Torsional levels of 2,3-dichloropropene

Let φ be the C–C–C–Cl dihedral angle of 2,3-dichloropropene (SMILES C=C(Cl)CCl). In cm⁻¹, on 2π-periodic functions,

H = −(d/dφ)F(d/dφ) + V, F = 0.764 − 0.055 cos φ + 0.182 cos 2φ − 0.027 cos 3φ,
V = 739 − 364 cos φ + 267 cos 2φ − 643 cos 3φ + 4 cos 4φ − 3 cos 5φ.

V was fitted to MP2/def2-TZVP energies along a relaxed scan (rms error 10 cm⁻¹), and F to the inverse reduced moment of inertia; the rounded numbers define H. Let E₀ < E₁ < … be the levels whose states are even in φ. Bound the ground level E₀ and the spacings above it, and find what they prove about the shape of 2,3-dichloropropene. All claims are about this model, not about experiment.

Bounds, including derived ones, the tabulated min U and any figure marked "at least", are rounded outwards (lower ones down, upper ones up). Percentages come from the printed numbers.

Between 0° and 180°, V peaks at 58° (1065.1) and 180° (2020.0). The well at 0° has V = 0.000 and V″ = 5094.00, so its harmonic quantum is √(2·0.864000·5094.00) = 93.821 and its harmonic ground level 46.911. The well at 113° has V = 98.037 and V″ = 5932.07, so its harmonic quantum is √(2·0.633590·5932.07) = 86.701 and its harmonic ground level 141.388.

For any S(φ), Barta's inequality with exp S gives E₀ ≥ min U, where U = V − (FS′)′ − FS′². A cosine series S makes U a polynomial in cos φ, whose minimum is checked by Sturm's theorem.

S = 12 cos φ gives U ≈ 690.5 − 354.9 cos φ + 308.6 cos 2φ − 639.8 cos 3φ + 9.9 cos 4φ − 4.0 cos 5φ, with the minima 10.4 at 0° and 20.8 at 113°.

S = 20.1 cos φ + 8.33 cos 2φ gives a U with the minima 46.059 at 6° and 46.152 at 110°.

S = 20.28787 cos φ + 11.419376 cos 2φ − 1.384935 cos 3φ gives a U with the minima 46.22483 at 0°, 46.22482 at 10° and 46.22483 at 107°.

cosines in S | best min U found | distance to the upper bound 46.225965, relative to the zero-point energy 46.2 | time
1 | 10.3 | 78% | 80 ms
2 | 46.05 | 0.38% | 100 ms
3 | 46.2248 | 0.0025% | 200 ms
4 | 46.225959 | 1.3×10⁻⁵% | 300 ms

Excited levels need another argument. Keep cos mφ for m ≤ M. Within the omitted waves H ≥ 0.581m², and only the first 5 of them couple back, so a finite matrix bounds every level from below. That floor passes E₁ only from m ≈ √(141.2/0.581) = 15.6. The upper ends are Ritz values, and the results after this table use M = 48. Rows that would repeat the one above are left out.

M | E₀ | E₁ | time
8 | [−184, 74] | [−81, 173] | 10 ms
16 | [−71, 47] | [37, 143] | 10 ms
24 | [46.216, 46.229] | [112, 142] | 100 ms
32 | [46.225962, 46.225966] | [141.249285, 141.249385] | 40 ms
40 | [46.225964, 46.225965] | [141.249350, 141.249351] | 50 ms

In this table Barta's bound with 4 cosines is passed at M = 32. The lowest harmonic level, 46.911, is too high by at least 0.68.

With E₁ in [141.249350, 141.249351], the spacing E₁ − E₀ is 95.023 to 95.024. The same truncation works in the other sector, where the bounds are subtracted before rounding. Among sin mφ, the lowest level is 91.486 to 91.487 above E₀. E₀ is about 1018.9 below the lowest peak, at 58°.

Which levels belong to the well at 113°? A Ritz vector's residual, over the certified distance to the neighbouring levels, bounds the error in any probability (Davis–Kahan), here by 2×10⁻⁶. The weights from 58° to 180°, with its symmetric images, are:

level | energy | weight
E₀ | [46.225964, 46.225965] | ≤ 0.001
E₁ | [141.249350, 141.249351] | ≥ 0.999

So E₁ is the first of these levels to lie mostly in that range, and it is below the well's rim, 1065.1. That conformer of 2,3-dichloropropene is 95.023 to 95.024 cm⁻¹ above the ground level. Against the well at 0°, the minima alone would say 98.04, and the harmonic levels 94.48.

Gaps and ratios use the printed bounds unless stated. Intermediate decimals and uncertified values are each rounded from full precision, but the harmonic levels and the differences between wells use the printed ones.